Raising a lower bound with batches of operators: two C–C π bonds and one empty orbital of C₆ as a straight chain with spacing 1.80 Å

C₆, as a straight chain with spacing 1.80 Å. We keep 4 electrons in 5 atom-centred combinations of RHF/6-31G orbitals, and freeze the other 32. They are 1 = p(C1), 2 = p(C2), 3 = p(C3), 4 = p(C4), 5 = p(C5).

Let a_p and b_p remove an up and a down electron from orbital p, and E_pq = a_p†a_q + b_p†b_q. Then H = Σ h_pq E_pq + ½ Σ (pq|rs) (E_pq E_rs − δ_qr E_ps) is defined by these rounded integrals, with h_pq = h_qp and (pq|rs) = (qp|rs) = (rs|pq). Any others are set to zero. That can drop small repulsion integrals, apart from their mean field, which we add to h. With that and the rounding, this H is only a model of the active space. Energies are in millihartree.
h11 = −554, h22 = −967, h33 = −999, h44 = −990, h55 = −977, h12 = −63, h13 = 6, h14 = −1, h23 = −61, h24 = 2, h25 = −2, h34 = −58, h35 = 7, h45 = −54
(11|11) = 613, (11|22) = 265, (11|33) = 144, (11|44) = 96, (11|55) = 73, (22|22) = 587, (22|33) = 269, (22|44) = 142, (22|55) = 97, (33|33) = 602, (33|44) = 263, (33|55) = 141, (44|44) = 590, (44|55) = 265, (55|55) = 560
(12|12) = 2, (23|23) = 3, (34|34) = 2, (45|45) = 4
(11|12) = −9, (11|23) = −3, (22|12) = −8, (22|23) = −11, (22|24) = 3, (22|25) = 5, (22|34) = −3, (22|45) = −2, (33|12) = −2, (33|23) = −13, (33|24) = 2, (33|34) = −7, (33|45) = −6, (44|23) = −4, (44|24) = 2, (44|34) = −7, (44|45) = −20, (55|25) = 3, (55|34) = −3, (55|45) = −15

E₀ is the lowest energy of this finite-basis H for N↑ = 2 up and N↓ = 2 down electrons. Write u_p = a_p†a_p and d_p = b_p†b_p for the occupations. ⟨H⟩ is linear in the moments, the expectation values of normal-ordered products, which make up the reduced density matrices (RDMs). As H is real, we can take the state to be real, so that a product and its adjoint have the same moment. We also average every state over exchanging up and down, so that ⟨d1⟩ = ⟨u1⟩ and so on. Minimizing ⟨H⟩ over all values of the moments that meet a chosen set of necessary conditions is a semidefinite program, and gives a lower bound (the variational 2-RDM method, or bootstrap).

The N-representability conditions that we impose are:
- Sum rules: ⟨(N↑ − 2)X⟩ = ⟨(N↓ − 2)X⟩ = 0, where X is 1, a_p†a_q or b_p†b_q.
- Box bounds: a product of occupations has a moment between 0 and 1, and any other moment is within ±0.5.
- ⟨A†A⟩ ≥ 0 for each single operator A that is a product of one or two creators or annihilators.
- The square O†O has ⟨O†O⟩ ≥ 0 for every real combination O of the operators in a chosen basis, so that their moment matrix ⟨A†B⟩ is positive semidefinite. It has a block for each way of changing N↑ and N↓, up to exchanging them: a†a (with b†b and 1), a†b, aa, ba, a†a†, a†b†, a and a†. Complete blocks give the P (pair), Q (hole pair) and G (particle–hole) conditions.

This H is small enough to diagonalize, so we do that first. To make a trial state, we take the main kets of the exact lowest state, and optimize and round their amplitudes. This trial state, which we don't normalize, gives an upper bound. In its kets, pq creates the singlet pair a_p†b_q† + a_q†b_p†, and pp creates a_p†b_p†.
ψ = 50|23 45⟩ + 37|23 55⟩ + 35|22 45⟩ + 19|22 55⟩ + 16|23 44⟩ + 16|33 45⟩ + 12|13 45⟩ + 12|22 44⟩ − 12|25 33⟩ − 12|25 44⟩ + 12|33 55⟩ + 10|12 45⟩ + 10|24 55⟩ − 10|25 34⟩ + 9|13 55⟩ + 9|22 35⟩ + 5|12 55⟩ + 4|13 44⟩ + 4|33 44⟩ + 3|12 35⟩ + 3|12 44⟩ − 3|15 33⟩ − 3|15 34⟩ − 3|15 44⟩ + 3|22 34⟩ − 3|24 33⟩ + 3|34 55⟩ − 3|35 44⟩ + 2|14 55⟩
Its energy is U ≈ −2928.091, and its correlation energy, counted from the determinant of its most occupied natural orbitals, is 108. The orbitals hold 0.07, 1.07, 0.86, 0.87 and 1.13 electrons. By the gap we mean U minus the lower bound, and by a gain or loss a rise or fall of the lower bound. We also solve with complete blocks beforehand, and use that bound and E₀ to judge our progress and decide when to stop.

We start from 108 operators, and add 1 by a quick search that, after each solve, takes the candidate with the highest estimated gain per operator. That gives this basis:
Complete blocks: a, a†
Block a†a: all but a1†a2, a1†a3, a1†a4, a1†a5, a3†a1, a4†a1, a5†a1, b1†b2, b1†b3, b1†b4, b1†b5, b2†b1, b3†b1, b4†b1 and b5†b1
Block a†b: all but a1†b2, a1†b3, a1†b4, a1†b5, a2†b1, a3†b1, a4†b1 and a5†b1
Block aa: all but a2a1, a3a1, a4a1 and a5a1
Block ba: all but b2a1, b3a1, b4a1, b5a1, b1a2, b1a3, b1a4 and b1a5
Block a†a†: all but a1†a2†, a1†a3†, a1†a4† and a1†a5†
Block a†b†: all but a1†b2†, a1†b3†, a1†b4†, a1†b5†, a2†b1†, a3†b1†, a4†b1† and a5†b1†
The bound is then −2940.63.

For a large molecule, one solve for each operator is too slow, so here we add batches of up to 6. A candidate is an operator or small group that would give its block a negative eigenvalue at the minimizer, and its square is that of the lowest eigenvector. In each round we shortlist up to 80 candidates, by cheap estimates that use ψ. Choices are made before rounding, and ties or very near ties are broken arbitrarily. Gains, losses and computed bounds follow from the rounded gaps, so a very small gain or loss shows as zero. Moments, matrix entries, weights and other diagnostics are each rounded from unrounded values, so they can disagree in the last digits, or show as zero when small. Numbers are computed in floating point unless they are called proved. Proved bounds are rounded outwards, and the windows between them come from the printed numbers, as do percentages. By the minimizer we mean the optimal moments, taken near their analytic centre if they aren't unique.

If a square averages to −v at the minimizer, forcing it up to zero should raise the bound by about kv²/2, where k is its stiffness. A new operator often gains more than that, since it allows other squares too. One extra solve gives the stiffness of every square: 1/k = gᵀ(∇²Φ)⁻¹g, where g is the gradient of that average with respect to the independent moments, and Φ = −μ Σ log det is the interior-point solver's barrier, summed over the blocks and scalar inequalities, at the central path's point with μ = gap/200.

Candidates can overlap, if they push the minimizer the same way. With C_ij = g_iᵀ(∇²Φ)⁻¹g_j, the overlap of two is C_ij/√(C_ii C_jj), and a batch's joint estimate is the maximum of w·v − wᵀCw/2 over weights w ≥ 0. We fill batches in several ways: by violation per operator, by estimate per operator, by whatever adds most to the joint estimate per operator, and by estimate within each of the two most promising blocks, if that gives a full batch that is new. We then solve again for each batch and keep the best. The gains of single candidates and pairs are shown only for comparison, and the pairs are mostly those with the lowest and highest overlaps.

Round 1. The gap is 12.54.
The candidates in any of the batches:
add | lowest eigenvector of the enlarged matrix | eigenvalue −v | eigenvector's square in ψ | k | kv²/2 | gain
a1†a2 | 0.6 u1 − 0.4 u2 − 0.3 a1†a2 + 0.2 d1 + … | −0.050 | 0.032 | 1300 | 1.6 | 3.60
a3†a1 | 0.7 a3†a1 − 0.4 a3†a2 + 0.4 b3†b2 − 0.2 d3 + … | −0.090 | 0.011 | 1.0 | <0.01 | 0.77
b1†b2 | 0.6 d1 − 0.4 d2 − 0.3 b1†b2 + 0.2 u1 + … | −0.051 | 0.031 | 1400 | 1.8 | 3.65
b2†b1 | 0.7 a2†a1 + 0.7 b2†b1 − 0.07 a2†a3 − 0.07 + … | −0.073 | 0.0062 | 270 | 0.72 | 0.29
b3†b1 | 0.7 b3†b1 − 0.4 b3†b2 + 0.4 a3†a2 − 0.2 u3 + … | −0.093 | 0.011 | 1.1 | <0.01 | 0.56
b4†b1 | 0.7 b4†b1 − 0.6 a2†a1 − 0.2 b4†b2 − 0.2 b5†b3 + … | −0.048 | 0.0072 | 2.1 | <0.01 | 0.08
a1†b2 | 0.7 a1†b1 − 0.4 a3†b2 − 0.3 a1†b2 − 0.3 a2†b3 + … | −0.048 | 0.0084 | 11 | 0.01 | 0.15
a2†b1 | 0.7 a2†b1 − 0.4 a3†b3 − 0.4 a2†b2 − 0.2 a2†b3 + … | −0.091 | 0.014 | 0.9 | <0.01 | 1.16
a2a1 | 0.7 a2a1 − 0.7 a3a2 + 0.2 a4a3 + 0.06 a5a2 + … | −0.016 | 0.0018 | 7.8 | <0.01 | 0.17
b3a1 | 0.7 b3a1 + 0.4 b2a3 − 0.4 b3a2 − 0.3 b1a1 + … | −0.091 | 0.0023 | 0.93 | <0.01 | 0.29
b1a3 | 0.7 b1a3 + 0.4 b3a2 − 0.4 b2a3 − 0.3 b1a1 + … | −0.091 | 0.0023 | 0.93 | <0.01 | 0.29
a1†b2†, a2†b1† | 0.9 a2†b2† + 0.3 a1†b2† + 0.3 a2†b1† + 0.1 a2†b3† + … | −0.068 | 0.014 | 17 | 0.04 | 1.18
a1†b3† | 0.6 a3†b3† + 0.6 a4†b4† + 0.2 a4†b3† + 0.1 a1†b3† + … | −0.0045 | 0.010 | 11 | <0.01 | 0.00
a1†b5† | 0.7 a5†b5† − 0.4 a2†b2† − 0.3 a3†b5† − 0.1 a1†b5† + … | −0.0042 | 0.018 | 10 | <0.01 | 0.00
a3†b1† | 0.6 a3†b3† + 0.6 a4†b4† + 0.2 a3†b4† + 0.1 a3†b1† + … | −0.0045 | 0.010 | 11 | <0.01 | 0.00
a5†b1† | 0.7 a5†b5† − 0.4 a2†b2† − 0.3 a5†b3† − 0.1 a5†b1† + … | −0.0042 | 0.018 | 10 | <0.01 | 0.00
Some pairs of them:
one | other | overlap | gain from both
b1†b2 | b1a3 | 0.01 | 3.65
a1†b2 | a1†b2†, a2†b1† | −0.53 | 2.30
b3a1 | b1a3 | 1.00 | 0.30
a1†b3† | a3†b1† | 1.00 | 0.00
The batches:
filled by | candidates | sum of estimates | joint estimate | gain
most violated | b3†b1; b3a1; b1a3; a2†b1; a3†a1; b2†b1 | 0.72 | 0.73 | 2.89
highest estimates | b1†b2; a1†a2; b2†b1; a1†b2†, a2†b1†; a1†b2 | 4.17 | 2.4 | 4.29
best joint estimate | b1†b2; b2†b1; b3†b1; a2a1; a1†b2†, a2†b1† | 2.56 | 2.4 | 6.19
block a†a only | b1†b2; a1†a2; b2†b1; b3†b1; a3†a1; b4†b1 | 4.12 | 2.4 | 5.49
block a†b† only | a1†b2†, a2†b1†; a1†b3†; a3†b1†; a1†b5†; a5†b1† | 0.04 | 0.04 | 1.18
We keep b1†b2, b2†b1, b3†b1, a2a1, a1†b2† and a2†b1†.

The dual solution is a certificate: it writes ⟨H⟩ as the bound plus nonnegative terms, such as weighted squares. A term's slack is its value in ψ, so the slacks add up to the gap and show where the bound, or ψ, falls short. In a tight certificate, an operator's square can therefore have a large weight only if the operator nearly annihilates ψ. A certificate's split into squares isn't unique, so squares that we quote in different places can come from different splits.

Round 2. The gap is 6.35.
The off-diagonal moments that lower the minimizer's energy most, relative to ψ, are ⟨a3†a4⟩ = 0.149 (0.125 in ψ; coefficient −232 in ⟨H⟩, counting every term with this moment), ⟨a1†a2⟩ = 0.154 (0.133 in ψ; coefficient −252 in ⟨H⟩) and ⟨d2a1†a2⟩ = 0.057 (0.041 in ψ; coefficient −32 in ⟨H⟩).
The candidates in any of the batches:
add | eigenvector | −v | in ψ | k | kv²/2 | gain
a1†a2 | 0.6 b3†b1 − 0.5 u1 − 0.3 d1 + 0.2 a1†a2 + … | −0.0016 | 0.0058 | 3100 | <0.01 | 0.02
a1†a3 | 0.4 a2†a3 + 0.4 u3 − 0.3 a5†a3 + 0.2 a1†a3 + … | −0.0070 | 0.0072 | 5900 | 0.14 | 0.67
a3†a1 | 0.7 a3†a1 − 0.6 b3†b1 − 0.2 d1 − 0.1 a3†a2 + … | −0.0036 | 0.0033 | 720 | <0.01 | 0.01
a4†a1 | 0.7 a4†a1 + 0.3 b2†b3 − 0.3 d2 − 0.2 b2†b4 + … | −0.045 | 0.0050 | 1.2 | <0.01 | 0.10
a5†a1 | 0.7 a5†a1 + 0.3 b2†b4 − 0.3 b2†b3 + 0.2 a5†a4 + … | −0.061 | 0.0089 | 0.9 | <0.01 | 0.21
b1†b3 | 0.4 b2†b3 + 0.4 d3 − 0.3 b5†b3 + 0.2 b1†b3 + … | −0.0066 | 0.0079 | 6000 | 0.13 | 0.62
b4†b1 | 0.7 b4†b1 + 0.3 a2†a3 − 0.3 u2 − 0.2 a2†a4 + … | −0.043 | 0.0054 | 1.2 | <0.01 | 0.10
b5†b1 | 0.7 b5†b1 + 0.3 a2†a4 − 0.3 a2†a3 − 0.2 a5†a4 + … | −0.060 | 0.010 | 1.0 | <0.01 | 0.23
a4a1 | 0.6 a4a1 + 0.5 a5a4 + 0.4 a3a2 + 0.3 a2a1 + … | −0.0037 | 0.0038 | 1200 | 0.01 | 0.02
a5a1 | 0.7 a5a1 − 0.5 a2a1 − 0.4 a5a4 + 0.09 a4a3 + … | −0.014 | 0.0013 | 1700 | 0.17 | 0.31
b2a1 | 0.7 b2a1 − 0.4 b3a5 + 0.3 b3a4 + 0.3 b4a5 + … | −0.061 | 0.0069 | 34 | 0.06 | 0.81
b1a2 | 0.7 b1a2 − 0.4 b5a3 + 0.3 b4a3 + 0.3 b5a4 + … | −0.061 | 0.0069 | 34 | 0.06 | 0.81
Some pairs of them:
one | other | overlap | gain from both
a1†a2 | a1†a3 | −0.18 | 0.74
a4†a1 | b4†b1 | 0.97 | 0.13
a5a1 | b1a2 | −0.07 | 1.12
b2a1 | b1a2 | 1.00 | 0.82
The batches:
filled by | candidates | sum of estimates | joint estimate | gain
most violated | b2a1; b1a2; a5†a1; b5†b1; a4†a1; b4†b1 | 0.12 | 0.06 | 1.38
highest estimates | a5a1; a1†a3; b1†b3; b2a1; b1a2; a4a1 | 0.57 | 0.31 | 2.01
best joint estimate | a5a1; a1†a3; b2a1; a3†a1; a1†a2; a5†a1 | 0.37 | 0.33 | 1.62
block a†a only | a1†a3; b1†b3; a3†a1; a1†a2; b5†b1; a5†a1 | 0.27 | 0.17 | 1.06
We keep a1†a3, b1†b3, a4a1, a5a1, b2a1 and b1a2.

Round 3. The gap is 4.34.
Slack in each block or other part of the certificate, leaving out any that rounds to zero: a†a 2.56, a†b 0.47, aa 0.20, ba 0.71, a†b† 0.40.
Terms with most slack, taking at most one from each block: the square of u3 + 0.74 u4 + 0.72 d3 − 0.68 d5 + … with weight 78 has 1.0; the square of a5†b4 − 0.81 a4†b5 + 0.44 a4†b4 − 0.4 a5†b5 + … with weight 69 has 0.34.
The candidates in any of the batches:
add | eigenvector | −v | in ψ | k | kv²/2 | gain
a1†a2 | 0.7 b3†b1 + 0.5 u1 − 0.3 u2 − 0.2 a1†a2 + … | −0.0021 | 0.0019 | 15000 | 0.03 | 0.05
a1†a4 | 0.4 u5 − 0.3 a2†a4 − 0.3 u1 − 0.1 a1†a4 + … | −0.0023 | 0.0063 | 15 | <0.01 | 0.03
a1†a5 | 0.4 d2 + 0.4 u1 − 0.4 d5 + 0.06 a1†a5 + … | −0.0016 | 0.0031 | 40 | <0.01 | 0.05
a3†a1 | 0.7 a3†a1 − 0.7 b3†b1 + 0.2 d1 − 0.1 d2 + … | −0.010 | 0.0019 | 280 | 0.01 | 0.05
a5†a1 | 0.7 a5†a1 − 0.3 b5†b4 − 0.3 a5†a2 + 0.3 d1 + … | −0.035 | 0.0047 | 0.30 | <0.01 | 0.00
b5†b1 | 0.7 b5†b1 − 0.3 a5†a4 − 0.3 b5†b2 + 0.3 b5†b4 + … | −0.033 | 0.0058 | 0.30 | <0.01 | 0.00
a1†b2 | 0.6 a1†b1 − 0.5 a4†b4 − 0.4 a5†b5 − 0.2 a1†b2 + … | −0.011 | 0.0025 | 1.9 | <0.01 | 0.00
a1†b3 | 0.6 a2†b3 + 0.5 a4†b4 + 0.4 a5†b5 + 0.2 a1†b3 + … | −0.0079 | 0.0043 | 2.3 | <0.01 | 0.00
a1†b4 | 0.5 a5†b4 − 0.4 a3†b3 − 0.4 a2†b3 − 0.07 a1†b4 + … | −0.0015 | 0.0062 | 22 | <0.01 | 0.00
a2†b1 | 0.7 a2†b1 + 0.4 a5†b4 − 0.3 a5†b5 − 0.3 a4†b5 + … | −0.011 | 0.0032 | 0.24 | <0.01 | 0.00
a4†b1 | 0.7 a4†b1 + 0.5 a5†b5 + 0.4 a4†b5 + 0.2 a4†b4 + … | −0.023 | 0.0036 | 0.24 | <0.01 | 0.07
a5†b1 | 0.7 a5†b1 + 0.4 a5†b4 + 0.3 a4†b5 + 0.3 a5†b5 + … | −0.020 | 0.0043 | 0.23 | <0.01 | 0.00
a3a1 | 0.7 a3a1 + 0.6 a5a4 + 0.3 a2a1 − 0.2 a4a3 + … | −0.0051 | 0.0029 | 0.22 | <0.01 | 0.13
b5a1 | 0.7 b5a1 + 0.4 b1a1 − 0.3 b4a5 − 0.2 b5a2 + … | −0.022 | 0.0031 | 0.26 | <0.01 | 0.03
b1a5 | 0.7 b1a5 + 0.4 b1a1 − 0.3 b5a4 − 0.2 b2a5 + … | −0.022 | 0.0031 | 0.26 | <0.01 | 0.03
Some pairs of them:
one | other | overlap | gain from both
a1†a4 | a3a1 | −0.50 | 0.16
a5†a1 | b5†b1 | 0.99 | 0.01
a2†b1 | a4†b1 | 0.00 | 0.08
b5a1 | b1a5 | 1.00 | 0.04
The batches:
filled by | candidates | sum of estimates | joint estimate | gain
most violated | a5†a1; b5†b1; a4†b1; b5a1; b1a5; a5†b1 | 0.00 | <0.01 | 0.27
highest estimates | a1†a2; a3†a1; a5†a1; b5†b1; a1†b2; a1†b3 | 0.04 | 0.05 | 0.13
best joint estimate | a1†a2; a3†a1; a5†a1; a1†b2; a1†a4; a3a1 | 0.04 | 0.05 | 0.28
block a†a only | a1†a2; a3†a1; a5†a1; b5†b1; a1†a5; a1†a4 | 0.04 | 0.05 | 0.22
block a†b only | a1†b2; a1†b3; a4†b1; a5†b1; a1†b4; a2†b1 | 0.00 | <0.01 | 0.33
We keep a1†b2, a1†b3, a1†b4, a2†b1, a4†b1 and a5†b1.

Round 4. The gap is 4.01.
The candidates in any of the batches:
add | eigenvector | −v | in ψ | k | kv²/2 | gain
a1†a2 | 0.7 b3†b1 + 0.5 u1 − 0.4 u2 − 0.2 a1†a2 + … | −0.0013 | 0.0022 | 17000 | 0.01 | 0.04
a3†a1 | 0.7 a3†a1 − 0.6 b3†b1 + 0.2 d1 − 0.1 u1 + … | −0.0049 | 0.0018 | 1100 | 0.01 | 0.03
a4†a1 | 0.7 a4†a1 + 0.5 b4†b3 + 0.4 b5†b3 − 0.1 a4†a3 + … | −0.090 | 0.015 | 11 | 0.04 | 0.16
a5†a1 | 0.7 a5†a1 − 0.6 b5†b3 − 0.3 b4†b3 − 0.2 a5†a3 + … | −0.074 | 0.013 | 12 | 0.03 | 0.08
b4†b1 | 0.7 b4†b1 + 0.5 a4†a3 + 0.4 a5†a3 − 0.1 b4†b3 + … | −0.090 | 0.015 | 11 | 0.04 | 0.16
b5†b1 | 0.7 b5†b1 − 0.6 a5†a3 − 0.3 a4†a3 − 0.2 b5†b3 + … | −0.074 | 0.014 | 12 | 0.03 | 0.08
a3†b1 | 0.7 a3†b1 + 0.4 a4†b5 − 0.4 a5†b4 − 0.3 a4†b4 + … | −0.12 | 0.007 | 7.4 | 0.05 | 0.36
a3a1 | 0.7 a3a1 + 0.6 a5a4 − 0.3 a4a1 + 0.3 a2a1 + … | −0.0050 | 0.0024 | 0.27 | <0.01 | 0.11
b3a1 | 0.6 b3a1 + 0.5 b4a4 + 0.3 b1a1 + 0.3 b2a1 + … | −0.0074 | 0.0013 | 1800 | 0.05 | 0.28
b4a1 | 0.7 b4a1 + 0.5 b3a4 − 0.3 b3a5 − 0.2 b4a3 + … | −0.091 | 0.013 | 16 | 0.07 | 0.21
b5a1 | 0.7 b5a1 − 0.5 b3a5 + 0.4 b3a4 − 0.1 b5a3 + … | −0.079 | 0.013 | 9.0 | 0.03 | 0.09
b1a3 | 0.6 b1a3 + 0.5 b4a4 + 0.3 b1a1 + 0.3 b1a2 + … | −0.0074 | 0.0013 | 1800 | 0.05 | 0.28
b1a4 | 0.7 b1a4 + 0.5 b4a3 − 0.3 b5a3 − 0.2 b3a4 + … | −0.091 | 0.013 | 16 | 0.07 | 0.21
b1a5 | 0.7 b1a5 − 0.5 b5a3 + 0.4 b4a3 − 0.1 b3a5 + … | −0.079 | 0.013 | 9.0 | 0.03 | 0.09
a1†b3† | 0.5 a3†b3† + 0.5 a4†b4† + 0.3 a2†b3† + 0.1 a1†b3† + … | −0.0026 | 0.0019 | 7400 | 0.03 | 0.09
Some pairs of them:
one | other | overlap | gain from both
a1†a2 | a3†b1 | 0.08 | 0.41
a3a1 | b5a1 | 0.00 | 0.18
b4a1 | b1a4 | 1.00 | 0.21
b5a1 | b1a5 | 1.00 | 0.09
The batches:
filled by | candidates | sum of estimates | joint estimate | gain
most violated | a3†b1; b4a1; b1a4; b4†b1; a4†a1; b5a1 | 0.30 | 0.07 | 0.49
highest estimates | b4a1; b1a4; a3†b1; b3a1; b1a3; b4†b1 | 0.33 | 0.10 | 0.55
best joint estimate | b4a1; b3a1; a3†a1; a1†a2; a1†b3†; a3a1 | 0.17 | 0.12 | 0.54
block ba only | b4a1; b1a4; b3a1; b1a3; b5a1; b1a5 | 0.30 | 0.10 | 0.55
block a†a only | b4†b1; a4†a1; a5†a1; b5†b1; a1†a2; a3†a1 | 0.16 | 0.06 | 0.25
We keep b3a1, b4a1, b5a1, b1a3, b1a4 and b1a5.

With 24 operators added, the bound is −2931.55 and the gap is 3.46. We stop here, because little is left to gain in this way.

Gains from completing one block: a†a → 0.32; a†b → 0.02; aa → 0.02; a†a† → 0.00; a†b† → 0.15.
Completing every block, which gives all of P, Q and G, would leave a gap of 2.958. Adding the T1 and T2 conditions as well, ⟨O†O + OO†⟩ ≥ 0 for every cubic O, would leave 0.530.

Call an orbital full if it holds over 1.5 electrons in ψ, empty if under 0.5, and otherwise half-full. This is what the bound loses when a whole class of operators is taken out of the basis, leaving aside the constant and any linear operators:
takes electrons from | puts them into | operators | loss
empty | empty | 3 | 0.00
half-full | empty | 6 | 1.18
empty | half-full | 6 | 0.79
half-full | half-full | 48 | 124.0
empty, half-full | – | 11 | 1.70
half-full, half-full | – | 22 | 7.99
empty, empty | – | 1 | 0.45
– | half-full, half-full | 22 | 1.55
– | empty, empty | 1 | 0.43
– | empty, half-full | 2 | 0.92

The sum-of-squares certificate for the conditions that we chose, rounded to rational numbers and verified in exact arithmetic, proves E₀ ≥ −2931.55. These are some of its main squares:
weight | operator | slack
253 | u5 + 0.66 d5 + 0.49 u4 − 0.78 + … | 0.45
139 | a2†b2† + 0.22 a1†b2† + 0.22 a2†b1† + 0.13 a2†b3† + … | 0.28
88 | u4 + 0.69 d4 − 0.47 d2 − 0.7 + … | 0.55
64 | u3 + 0.96 d3 + 0.44 b2†b3 − 0.63 + … | 0.39
42 | a3†b2 − 0.83 a2†b3 − 0.53 a3†b3 + 0.37 a2†b2 + … | 0.20
19 | b5†b4 − 0.63 a5†a4 − 0.6 d5 − 0.59 b4†b5 + … | 0.16
To see why a3†b2 and a3†b3 go together, note that a3†b2|22 45⟩ = a3†b3|23 45⟩. These kets have amplitudes 35 and 50 in ψ, so they cancel in a3†b2 − 0.7 a3†b3. Its square averages to 0.026 in ψ, against 0.17 for a3†b2 alone.
Note that b5†b4|23 45⟩ = a5†a4|23 45⟩. So this ket of ψ is annihilated by b5†b4 − a5†a4. Its square averages to 0.093 in ψ, against 0.42 for b5†b4 alone.

With the trial state, we have proved −2931.55 ≤ E₀ ≤ −2928.09, a window of 3.46, or 3.2% of ψ's correlation energy. Our earlier diagonalization gave E₀ ≈ −2928.62, so the lower bound is off by 2.93 and the upper by 0.53.